Gap of a valence-bond solid of spins 2 and 3/2

An infinite chain repeats the sites A, B, C, D, of spins 2, 3/2, 3/2, 2. H = Σhᵢ has P(7/2) on AB, P(2) + (1/2)P(3) on BC, P(7/2) on CD and P(2) + (1/2)P(3) + (1/3)P(4) on DA, where P(J) projects two neighbours on total spin J. Bound the bulk gap Δ.

All bounds are rounded outwards (lower ones down, upper ones up). The percentage width comes from the printed bounds, as does the percentage after “at least”, which is rounded down.

The ground state Ω has n = 1, 2, 1, 3 spin-½ singlets on AB, BC, CD, DA, which caps J at 5/2, 1, 5/2, 1, and is unique by the AKLT argument. With x = Sᵢ·Sᵢ₊₁:
AB, CD: J = 1/2, 3/2, 5/2, 7/2 has x = −9/2, −3, −1/2, 3, so h = (2x + 9)(x + 3)(2x + 1)/630
BC: J = 0, 1, 2, 3 has x = −15/4, −11/4, −3/4, 9/4, so h = −(4x + 15)(4x + 11)(12x − 31)/3840
DA: J = 0, 1, 2, 3, 4 has x = −6, −5, −3, 0, 4, so h = (x + 6)(x + 5)(101x² − 453x + 252)/15120

Upper bounds. The single mode ΣuᵢSᵢᶻΩ is orthogonal to Ω. Sᵢᶻ raises a bond's total spin J by at most 1, so the bond costs K|uᵢ − uᵢ₊₁|², with K the product of the top J's probability, the mean squared matrix element and the first penalty. Correlations are ⟨SᵢᶻSⱼᶻ⟩ = (Sᵢ+1)(Sⱼ+1)/3 times −n/(n+2) for each bond between.
bond | J: probability | squared element | K | −n/(n+2)
AB | 1/2: 1/4, 3/2: 2/5, 5/2: 7/20 | 5/2 → 7/2: 8/21 | 2/15 | −1/3
BC | 0: 3/8, 1: 5/8 | 1 → 2: 2/3 | 5/12 | −1/2
CD | 1/2: 1/4, 3/2: 2/5, 5/2: 7/20 | 5/2 → 7/2: 8/21 | 2/15 | −1/3
DA | 0: 2/5, 1: 3/5 | 1 → 2: 7/6 | 7/10 | −3/5
For uᵢ = (−1)ⁱ a cell has energy 83/15 and squared norm 1913/87, so Δ ≤ 2407/9565. Optimizing a plane wave that alters Ω's matrix-product tensors on 1, 2, 3 sites (17, 84, 272 parameters, 0.2 s) gives Δ ≤ 0.225, 0.194, 0.1901 at a phase per cell of 0. On 2 sites, waves with Sᶻ = 0, 1, 2 give 0.194, 0.194, 0.359.

On three sites the penalized spins of the two bonds overlap by 6j symbols. The lowest sectors of h₁ + h₂ with several states in which both bonds can be penalized:
sites | total spin | bond spins | overlaps | least nonzero level
ABC | 2 | 7/2 × 2,3 | [[2√35/35,√7/35]] | 350E³ − 875E² + 659E − 154 = 0, E = 0.4900
ABC | 3 | 7/2 × 2,3 | [[√21/7,√70/35]] | 70E³ − 175E² + 108E − 18 = 0, E = 0.2779
ABC | 4 | 7/2 × 2,3 | [[√35/7,√14/7]] | 14E² − 35E + 16 = 0, E = (35 − √329)/28
CDA | 5/2 | 7/2 × 2,3,4 | [[6√15/35,3√42/70,√10/70]] | 14700E⁴ − 41650E³ + 34593E² − 10979E + 1176 = 0, E = 0.2499
CDA | 7/2 | 7/2 × 2,3,4 | [[√30/7,√70/14,√6/14]] | 588E³ − 1666E² + 1195E − 237 = 0, E = 0.3407
CDA | 9/2 | 7/2 × 3,4 | [[√154/14,√42/14]] | 84E² − 154E + 45 = 0, E = (77 − √2149)/84
BCD has the same least levels as ABC.
DAB has the same least levels as CDA.
Over all sectors, listed or not, the nonzero levels are at least 0.2778 on ABC and BCD; 0.2499 on CDA and DAB. As H² ≥ Σ(hᵢ + hᵢ₊₁)² − Σhᵢ², and h² is at most its largest weight times h, H² ≥ γH holds with γ, set by DA, equal to 0.2499 + 0.2499 − 1, which is not positive.

Lower bounds. Let εₘ be the least nonzero level of m consecutive terms with open ends. Terms more than 1 apart commute, so their products are ≥ 0, and ‖h‖ ≤ 1. Squaring the block and adding its translates, as Knabe did, then gives Δ ≥ (mεₘ − 1)/(m − 1). Gosset and Mozgunov's weights j(m + 1 − j) on the terms give (35/32)(ε₅ − 1/7) at m = 5. More flexibly, a semidefinite program makes Σᵢⱼhᵢhⱼ/(m − |i − j|) − γΣhᵢ/m + Y⊗1 − 1⊗Y ≥ 0 on the block, where Y acts on the excited states of m − 1 terms, within each total spin. Over all translates Y cancels and only distant products are missing, so H² ≥ γH and Δ ≥ γ.
m | largest matrix | εₘ ≥ | its total spin and sites | Knabe | Gosset–Mozgunov | unknowns in Y | γ | seconds
2 | 4 | 0.2499 | 5/2, CDA | none | none | 7 | fails (≈ −0.40) | 0.06
3 | 13 | 0.2214 | 2, CDAB | none | none | 94 | 0.104 | 0.3
4 | 52 | 0.2217 | 5/2, BCDAB | none | 0.0258 | 1225 | 0.1810 | 2
5 | 216 | 0.2210 | 5/2, ABCDAB | 0.0262 | 0.0854 | – | not run | 0.4

What mattered at m = 4. Each version of that inequality is limited by a worst block state (uncertified), whose products at distance 0, 1, … add up to about the best γ, in units of its energy. With Y = 0 it has 16, 34, 34, 16% of its energy on successive terms (averaged over degenerate states), whereas Y forces equal shares, on average over where the block starts.
version | % of its energy in the leading parts of h | products by distance | γ
Y = 0 | DA(2): 35, AB(7/2): 24, CD(7/2): 24, BC(2): 11, the rest: 6 | 0.9687, −1.0542, 0.1057, 0.0022 | 0.0223
no products beyond distance 1 | AB(7/2): 24, CD(7/2): 24, DA(2): 24, BC(2): 21, the rest: 7 | 0.966, −1.025 | none
full | AB(7/2): 25, CD(7/2): 25, DA(2): 26, BC(2): 20, the rest: 4 | 0.982, −0.921, 0.115, 0.005 | 0.1810

So 0.1810 ≤ Δ ≤ 0.1901, a width of 4.8% of the upper bound. The bound from the best explicit u above is too high by at least 32%.